8 repelling beads joined by 10 springs into two beads bridged by strands of 2, 2, 3 and 3 springs

Classical beads a to h move in a plane. Each of the springs ab, af, bc, be, bh, cd, de, df, dg, gh has the energy r²/2, and each of the 28 pairs of beads adds 1/r, r being their distance. Springs can cross. Enclose the lowest energy E₀.

Bounds are rounded outwards (lower ones down, upper ones up) after allowing for numerical error, which can move even a round value, the best c is rounded down, and energies in other dimensions are rounded up. Unless stated otherwise, gaps come from the printed bounds.

For any w > 0, 1/r ≥ m(w) − wr²/2 with m = (3/2)w^(1/3), and equality at w = 1/r³. Giving each pair a weight w leaves Σ m(w) plus a quadratic form in the positions, with the matrix Ω = L − L(w), where L is the springs' graph Laplacian and L(w) that of the weights. So Ω ⪰ 0 proves E₀ ≥ Σ m(w).

Equal weights. The degrees are 2, 4, 2, 4, 2, 2, 2, 2, and det(λ − L) = λ(λ − 1)(λ − 2)²(λ − 3)(λ − 5)(λ² − 7λ + 8). Its lowest nonzero root, 1, must cover the eigenvalue 8w of L(w), so w = 0.125 and E₀ ≥ 20.99.

Paths. There are 10, 16, 2 pairs at graph distances D = 1, 2, 3. Try w = c/D³. By Cauchy–Schwarz a pair's r² is at most D times the sum of r² along a shortest path, so it loads each spring there by c/D², shared equally among such paths. The loads, divided by c, are
ab bh df dg: 1 + 4/4 + 1/9 = 2.1111
bc be cd de: 1 + 3/4 = 1.75
af gh: 1 + 2/4 + 1/9 = 1.6111
Loads up to 1 keep Ω ⪰ 0, so c ≈ 0.4737. The unrounded c gives m ≈ 1.1693, 0.5846, 0.3898 and E₀ ≥ 21.82. Testing Ω directly allows c = 0.5885, for 23.46.

Free weights. E is convex in the Gram matrix of the beads, so its minimum in 7 dimensions is easy to find, and its unrounded distances give the best w, here rounded down.
pairs | D | r | w | m | r in 2D
ab bh df dg | 1 | 1.385 | 0.376 | 1.0826 | 1.54
af gh | 1 | 1.185 | 0.601 | 1.2659 | 1.36
bc be cd de | 1 | 1.248 | 0.514 | 1.2016 | 1.05
ac ae cf cg ch ef eg eh | 2 | 2.024 | 0.12 | 0.7399 | 1.20–2.16
ad bf bg dh | 2 | 1.904 | 0.144 | 0.7862 | 2.20
ah fg | 2 | 2.441 | 0.0687 | 0.6143 | 3.05
bd | 2 | 1.442 | 0.333 | 1.0397 | 1.82
ce | 2 | 1.599 | 0.244 | 0.9373 | 1.06
ag fh | 3 | 2.714 | 0.05 | 0.5526 | 3.33
Ω has the diagonal 0.52, 1.599, 0.248, 1.599, 0.248, 0.52, 0.52, 0.52, and exact elimination finds only the positive pivots 0.520, 0.851, 0.08, 0.05, 0.003, 0.003, 0.006. So E₀ ≥ 25.04. Weights of 14 digits (<0.01 s) give 25.06, and with the best of 150 descents in 2D,
25.06 ≤ E₀ ≤ 26.42.

Relative to the upper bound, the gap is 21% with equal weights, 17% with paths, 11% with the best c and 5.1% with free weights. The relaxed optimum spans 4 dimensions (numerically), with Σx² = 5.96, 2.44, 2.23, 1.28 along its principal axes. The trial has Σx² = 9.85, 3.49. Of the gap, from unrounded values, 0.7% is the quadratic form Ω, and the tangents lose 99.3%, led by the rows of ac (53.5%), ce (10.5%) and bc (9.7%). The best energies found in 1D (33.52) and in 3D (25.22) obey the same bound.